Lowest level of a decomino with free, repulsive and attractive walls

A B · ·
C D E F
G H I J

In the union of these 10 unit squares, a particle has the energy ∫|∇ψ|² + ∮αψ², so that ∂ψ/∂n + αψ = 0 on the boundary. Here α = −1 along the top of AB; α = 3 along the right of FJ; and α = 0 (free, or Neumann) on every other wall. Bound the lowest eigenvalue λ, in the continuum, and decide its sign. How does λ respond to a change of one wall?

Bounds are rounded outwards (lower ones down, upper ones up). Gaps come from the printed numbers.

A constant ψ gives λ ≤ (3×2 − 1×2)/10 = 2/5. Along a straight run of squares, the energy per unit probability is at least the lowest level of an interval with the same length and end coefficients.

direction | runs | length | α at the ends | level ≥
along x | AB | 2 | 0, 0 | 0
along x | CDEF, GHIJ | 4 | 0, 3 | 0.1314
along y | ACG, BDH | 3 | −1, 0 | −1.0097
along y | EI, FJ | 2 | 0, 0 | 0

No square's two runs are cheaper than A's, so slicing gives λ ≥ −1.0097.

From above, try a piecewise bilinear ψ with these corner values:

20 19 19  ·  ·
 7  7  5  1  0
 3  3  2  1  0
 2  2  1  1  0

Summed over A to J, ∫|∇ψ|² = (940 + 1024 + 96 + 88 + 60 + 6 + 6 + 12 + 4 + 6)/6 = 1121/3 and ∫ψ² = (6790 + 6136 + 948 + 694 + 210 + 12 + 228 + 150 + 58 + 12)/36 = 7619/18. The integral of ψ² is 2224/3 where α = −1 and 0 where α = 3. So λ ≤ −6618/7619 ≤ −0.8686.

Hersch's method gives each shared edge its own number p, and adds p∫ψ² over that edge to the energy on one side and −p∫ψ² on the other, which changes nothing in total. Each square then separates into intervals with these Robin coefficients at their ends (α at walls), and λ is at least the lowest square's level. The table gives each interval's two coefficients and its ground state, with rounded constants and coordinates measured within the square, and adds up the exact levels, each rounded down.

square | x ends: ground state | y ends: ground state | level ≥
A | (0, 0.04): cos(0.199x) | (0.99, −1): cosh(1.00y + 2.6) | 0.0394 − 1.0032 = −0.9638
B | (−0.04, 0): cosh(0.201(1−x)) | (1.27, −1): sinh(0.960y + 0.99) | −0.0406 − 0.9218 = −0.9624
C | (0, 0.07): cos(0.262x) | (0.87, −0.99): cosh(1.01y + 1.3) | 0.0683 − 1.0196 = −0.9513
D | (−0.07, 1.24): cos(0.876x + 0.080) | (0.8, −1.27): cosh(1.32y + 0.71) | 0.7673 − 1.7302 = −0.9629
E | (−1.24, 1.2): cosh(1.24(1−x) + 2.0) | (0.75, 0): cos(0.771(1−y)) | −1.5468 + 0.5949 = −0.9519
F | (−1.2, 3): sinh(1.07(1−x) + 0.37) | (0.23, 0): cos(0.462(1−y)) | −1.1551 + 0.2134 = −0.9417
G | (0, 0.26): cos(0.489x) | (0, −0.87): cosh(1.09y) | 0.2389 − 1.1907 = −0.9518
H | (−0.26, 0.5): sin(0.319(1−x) + 0.57) | (0, −0.8): cosh(1.03y) | 0.1018 − 1.0659 = −0.9641
I | (−0.5, 1.04): sin(0.130(1−x) + 0.12) | (0, −0.75): cosh(0.990y) | 0.0169 − 0.9805 = −0.9636
J | (−1.04, 3): sinh(0.845(1−x) + 0.29) | (0, −0.23): cosh(0.499y) | −0.7142 − 0.2488 = −0.9630

Hence λ ≥ −0.9641, set by H. Subdividing tightens this. Each row below uses the optimal p on its grid for the lower bound, and Rayleigh–Ritz with piecewise biquadratic functions for the upper one. The best trial state's kinetic energy is 1.08. Graded parts grow as 1:3:5:… from both ends.

parts per side | numbers p | functions | lower | upper | gap/kinetic energy | time
1 | 13 | 55 | −0.9621 | −0.9488 | 1.2% | 6 ms
2 equal | 66 | 189 | −0.9576 | −0.9519 | 0.53% | 20 ms
4 graded | 292 | 697 | −0.9546 | −0.9529 | 0.16% | 30 ms
8 graded | 1224 | 2673 | −0.95360 | −0.95318 | 0.039% | 0.1 s
16 graded | 5008 | 10465 | −0.95333 | −0.95321 | 0.011% | 0.5 s

The attraction pulls λ below zero, which the bilinear trial state is the first to prove.

With a single wall changed, the same two methods give these enclosures of λ, for each of the six walls.

wall | α | lower | upper
top of AB | −1 → 0 | 0.09447 | 0.09450
right of FJ | 3 → 0 | −0.9549 | −0.9546
top of EF | 0 → ∞ | −0.8985 | −0.8898
right of B | 0 → ∞ | −0.4296 | −0.4279
left of ACG | 0 → ∞ | −0.3022 | −0.3018
bottom of GHIJ | 0 → ∞ | −0.9373 | −0.9370